A perturbation series with a proved remainder for a linear rotor in an axial field

(a) A linear rotor has H = L² + V with V = gP and P = cos θ − cos²θ, in units of its rotational constant. E₀ is its lowest energy with L_z = 1. Enclose E₀ for every g ≥ 0.
(b) As in (a), with P = cos θ − 2 cos²θ.
(c) As in (a), with P = cos θ − 3 cos²θ.

Bounds are rounded outwards (lower ones down, upper ones up). Percentage gaps come from the rounded numbers as printed.

(a) Writing ψ = f(θ) sin θ e^(iϕ) turns H into −∇² + V on f, where ∇²f = f″ + 3f′ cot θ, with weight sin³θ, and V gains the constant 2. Put c = cos θ ∈ [−1, 1].

For W = w(c) sin θ, E₀ lies between the extremes of the local energy of exp(−∫W), U = V + div W − W², where div W = 4cw − (1 − c²)dw/dc. Expand W = gW₁ + g²W₂, and make U constant order by order. At order k, div Wₖ must be a source's mean minus that source, where ⟨cⁿ⁺²⟩/⟨cⁿ⟩ = (n + 1)/(n + 5) and odd moments vanish.

Order 1. The source is P = c − c², with mean −1/5. So div W₁ = c² − c − 1/5 and W₁ = (c/5 − 1/4) sin θ.

Order 2. The source is −W₁² = c⁴/25 − c³/10 + 9c²/400 + c/10 − 1/16, with mean 3/875 + 9/2000 − 1/16 = −191/3500. So div W₂ = −c⁴/25 + c³/10 − 9c²/400 − c/10 + 111/14000 and W₂ = (−c³/175 + c²/60 − 111c/14000 − 1/60) sin θ.

What remains is U = 2 − g/5 − 191g²/3500 + g³A − g⁴W₂², with A = −2W₁W₂ = −2c⁶/875 + c⁵/105 − 121c⁴/13125 − 1027c³/84000 + 2083c²/105000 + 227c/84000 − 1/120. Now
  100A + 13/15 = (51529/94080)(c + 56/227)² + c²(1 − c)[(c + 1)[(8/35)(c − 25/12)² + 499/3150] + 227/840] + 1447c²/94080 ≥ 0
  1/5 − 100A = (c + 7/8)²[(1 − c)[(1 − c)[(8/35)(c − 47/24)² + 1373/6300] + 149/1400] + 163/10752] + (15933c/358400 + 83761/819200) ≥ 0
and as |cⁿ sin θ| ≤ √(nⁿ/(n + 1)ⁿ⁺¹), |W₂| ≤ (1/42000)(45√3 + 1400√3/9 + 333/2 + 700) ≤ √(1/1197). So
  2 − g/5 − 191g²/3500 − 13g³/1500 − g⁴/1197 ≤ E₀ ≤ 2 − g/5 − 191g²/3500 + g³/500

At three couplings, the last bounds on E₀ and their gap as a share of the second-order term are
g | lower | upper | numerical (uncertified) | size of that term | gap
1/4 | 1.946450 | 1.946621 | 1.946507 | 0.00341 | 5.0%
1 | 1.7359 | 1.7475 | 1.7402 | 0.0546 | 21%
4 | −0.45 | 0.46 | 0.09 | 0.873 | 104%

(b) Order 1. The source is P = c − 2c², with mean −2/5. So div W₁ = 2c² − c − 2/5 and W₁ = (2c/5 − 1/4) sin θ.

Order 2. The source is −W₁² = 4c⁴/25 − c³/5 − 39c²/400 + c/5 − 1/16, with mean 12/875 − 39/2000 − 1/16 = −239/3500. So div W₂ = −4c⁴/25 + c³/5 + 39c²/400 − c/5 − 81/14000 and W₂ = (−4c³/175 + c²/30 + 81c/14000 − 1/30) sin θ.

What remains is U = 2 − 2g/5 − 239g²/3500 + g³A − g⁴W₂², with A = −2W₁W₂ = −16c⁶/875 + 4c⁵/105 + 82c⁴/13125 − 5683c³/84000 + 1507c²/52500 + 2483c/84000 − 1/60. Now
  100A + 43/20 = (c + 1/4)²[(1 − c)[(c + 1)[(64/35)(c − 31/24)² + 631/1575] + 6407/4200] + 67/560] + (c + 2/5)² + (43/8960 − 39c/22400) ≥ 0
  1/4 − 100A = (c − 5/6)²[(c + 11/12)²[(64/35)(c − 9/8)² + 277/525] + (10111c/37800 + 24977/90720)] + (c + 1)(c/32 + 2641/54432) + 12167/653184 ≥ 0
and as |cⁿ sin θ| ≤ √(nⁿ/(n + 1)ⁿ⁺¹), |W₂| ≤ (1/42000)(180√3 + 2800√3/9 + 243/2 + 1400) ≤ √(1/313). So
  2 − 2g/5 − 239g²/3500 − 43g³/2000 − g⁴/313 ≤ E₀ ≤ 2 − 2g/5 − 239g²/3500 + g³/400

At three couplings, the last bounds on E₀ and their gap as a share of the second-order term are
g | lower | upper | numerical (uncertified) | size of that term | gap
1/4 | 1.89538 | 1.89578 | 1.89555 | 0.00427 | 9.4%
1 | 1.5070 | 1.5343 | 1.5194 | 0.0683 | 40%
4 | −2.89 | −0.53 | −1.38 | 1.09 | 217%

(c) Order 1. The source is P = c − 3c², with mean −3/5. So div W₁ = 3c² − c − 3/5 and W₁ = (3c/5 − 1/4) sin θ.

Order 2. The source is −W₁² = 9c⁴/25 − 3c³/10 − 119c²/400 + 3c/10 − 1/16, with mean 27/875 − 119/2000 − 1/16 = −319/3500. So div W₂ = −9c⁴/25 + 3c³/10 + 119c²/400 − 3c/10 − 401/14000 and W₂ = (−9c³/175 + c²/20 + 401c/14000 − 1/20) sin θ.

What remains is U = 2 − 3g/5 − 319g²/3500 + g³A − g⁴W₂², with A = −2W₁W₂ = −54c⁶/875 + 3c⁵/35 + 311c⁴/4375 − 4481c³/28000 + 547c²/35000 + 2081c/28000 − 1/40. Now
  100A + 13/3 = (c + 1/3)²[(1 − c)[(c + 1)[(216/35)(c − 37/36)² + 331/1050] + 17999/4200] + 10469/12600] + (c + 2/3)² + (47c/2700 + 3461/56700) ≥ 0
  17/40 − 100A = (c − 7/10)²[(c + 19/20)²[(216/35)(c − 17/18)² + 5447/5250] + (9c/1000 + 1193/100000)] + (1/8)(c − 3/8)² + (3753c/875000 + 67311/8000000) ≥ 0
and as |cⁿ sin θ| ≤ √(nⁿ/(n + 1)ⁿ⁺¹), |W₂| ≤ (1/14000)(135√3 + 1400√3/9 + 401/2 + 700) ≤ √(1/99). So
  2 − 3g/5 − 319g²/3500 − 13g³/300 − g⁴/99 ≤ E₀ ≤ 2 − 3g/5 − 319g²/3500 + 17g³/4000

At three couplings, the last bounds on E₀ and their gap as a share of the second-order term are
g | lower | upper | numerical (uncertified) | size of that term | gap
1/8 | 1.923488 | 1.923585 | 1.923539 | 0.00142 | 6.8%
1/2 | 1.6711 | 1.6778 | 1.6747 | 0.0228 | 29%
2 | −0.08 | 0.47 | 0.24 | 0.365 | 151%